Thermal magnetization of the spin-½ XY ferromagnet in a field on the dual bow-tie lattice at T = 10

The infinite dual bow-tie lattice has sites A, B and C in each cell (x,y). The bonds are A–B, A–B(1,0), A–C(0,−1), B–C, B–C(−1,0) and their translates, where a bare letter means cell 0. Each site has Pauli matrices X, Y, Z, and H is the sum of −XᵢXⱼ − YᵢYⱼ over bonds and −Zᵢ over sites. Bound ⟨Z₁⟩, where spin 1 is on A, in any equilibrium state at temperature T = 10 that has all of H's symmetries.

Bounds are rounded outwards (lower ones down, upper ones up), unless marked "about". Gaps come from the printed numbers.

In equilibrium no local operator a can lower the free energy, which gives the energy–entropy balance ⟨a†[H,a]⟩/T ≥ ⟨a†a⟩ ln(⟨a†a⟩/⟨aa†⟩). The right side is convex, and so at least its tangent (1 + t)⟨a†a⟩ − c⟨aa†⟩ whenever c ≥ eᵗ.

Number the nearby sites 2 = B, 3 = B(1,0), 4 = C(0,−1), 5 = A(−1,0), 6 = C, 7 = C(−1,0). Then [H, X₁] = 2iZ₁Y₂ + 2iZ₁Y₃ + 2iZ₁Y₄ − 2iY₁ and [H, Z₁] = 2iY₁X₂ − 2iX₁Y₂ + 2iY₁X₃ − 2iX₁Y₃ + 2iY₁X₄ − 2iX₁Y₄, and so on. Symmetry, with complex conjugation, reduces the averages needed below to m₁ = ⟨Z₁⟩, m₂ = ⟨X₁X₂⟩, m₃ = ⟨X₁X₄⟩, m₄ = ⟨Z₁Z₂⟩, m₅ = ⟨X₁X₅⟩, m₆ = ⟨X₁X₆⟩, m₇ = ⟨X₁X₇⟩, m₈ = ⟨X₂X₃⟩ and m₉ = ⟨X₂X₄⟩. Each inequality is scaled to whole numbers.

For a lower bound:
a = X₁ + iY₁ has ⟨a†a⟩ = 2 − 2m₁, ⟨aa†⟩ = 2 + 2m₁ and ⟨a†[H,a]⟩ = −4 + 4m₁ + 8m₂ + 4m₃, and with t = 1/8, c = 17/15 gives −23 + 295m₁ + 48m₂ + 24m₃ ≥ 0.
a = Z₂ + iX₁Y₂ − iY₁X₂ − Z₁ has ⟨a†a⟩ = 4 + 8m₂ − 4m₄, ⟨aa†⟩ = 4 − 8m₂ − 4m₄ and ⟨a†[H,a]⟩ = 16 + 64m₂ + 8m₃ − 16m₄ + 8m₅ + 8m₆ + 8m₇ + 8m₈ + 8m₉, and with t = 1, c = 11/4 gives 23 − 158m₂ + 4m₃ − 23m₄ + 4m₅ + 4m₆ + 4m₇ + 4m₈ + 4m₉ ≥ 0.
Added with weights 7, 2, these make −115 + 2065m₁ + 20m₂ + 176m₃ − 46m₄ + 8m₅ + 8m₆ + 8m₇ + 8m₈ + 8m₉ ≥ 0. As no m exceeds 1 in size, m₁ ≥ −167/2065, about −0.081.

For an upper bound:
a = X₁ − iY₁ has ⟨a†a⟩ = 2 + 2m₁, ⟨aa†⟩ = 2 − 2m₁ and ⟨a†[H,a]⟩ = 4 + 4m₁ + 8m₂ + 4m₃, and with t = 1/2, c = 5/3 gives 11 − 89m₁ + 12m₂ + 6m₃ ≥ 0.
a = Z₂ + iX₁Y₂ − iY₁X₂ − Z₁ has ⟨a†a⟩ = 4 + 8m₂ − 4m₄, ⟨aa†⟩ = 4 − 8m₂ − 4m₄ and ⟨a†[H,a]⟩ = 16 + 64m₂ + 8m₃ − 16m₄ + 8m₅ + 8m₆ + 8m₇ + 8m₈ + 8m₉, and with t = 1, c = 11/4 gives 23 − 158m₂ + 4m₃ − 23m₄ + 4m₅ + 4m₆ + 4m₇ + 4m₈ + 4m₉ ≥ 0.
Added with weights 13, 1, these make 166 − 1157m₁ − 2m₂ + 82m₃ − 23m₄ + 4m₅ + 4m₆ + 4m₇ + 4m₈ + 4m₉ ≥ 0. As no m exceeds 1 in size, m₁ ≤ 293/1157, about 0.253.

Imposing this for every a on k connected sites, at 12 equally spaced t up to ±0.6875, with stationarity and positive density matrices on k + 1 sites, is a semidefinite program. Gaps are relative to the last interval's midpoint, 0.0960.
k | shapes of k sites | unknown averages | m₁ ≥ | m₁ ≤ | gap | time
1 | 2 | 6 | −0.147 | 0.291 | 456% | 0.1 s
2 | 2 | 32 | 0.055 | 0.135 | 83% | 0.3 s
3 | 5 | 194 | 0.070 | 0.122 | 54% | 10 s

At k = 3, the range is [−1.000, 1.000] without the balance inequalities, [0.069, 0.181] with only the negative t, [0.063, 0.122] with only the positive t, and [0.069, 0.123] with four t up to ±0.5625. Leaving out stationarity gives [0.069, 0.123]. At other temperatures, with the t spaced to suit, it is [0.023, 0.027] at T = 40, [0.043, 0.056] at T = 20, [0.070, 0.269] at T = 5 and [−0.020, 0.492] at T = 5/2.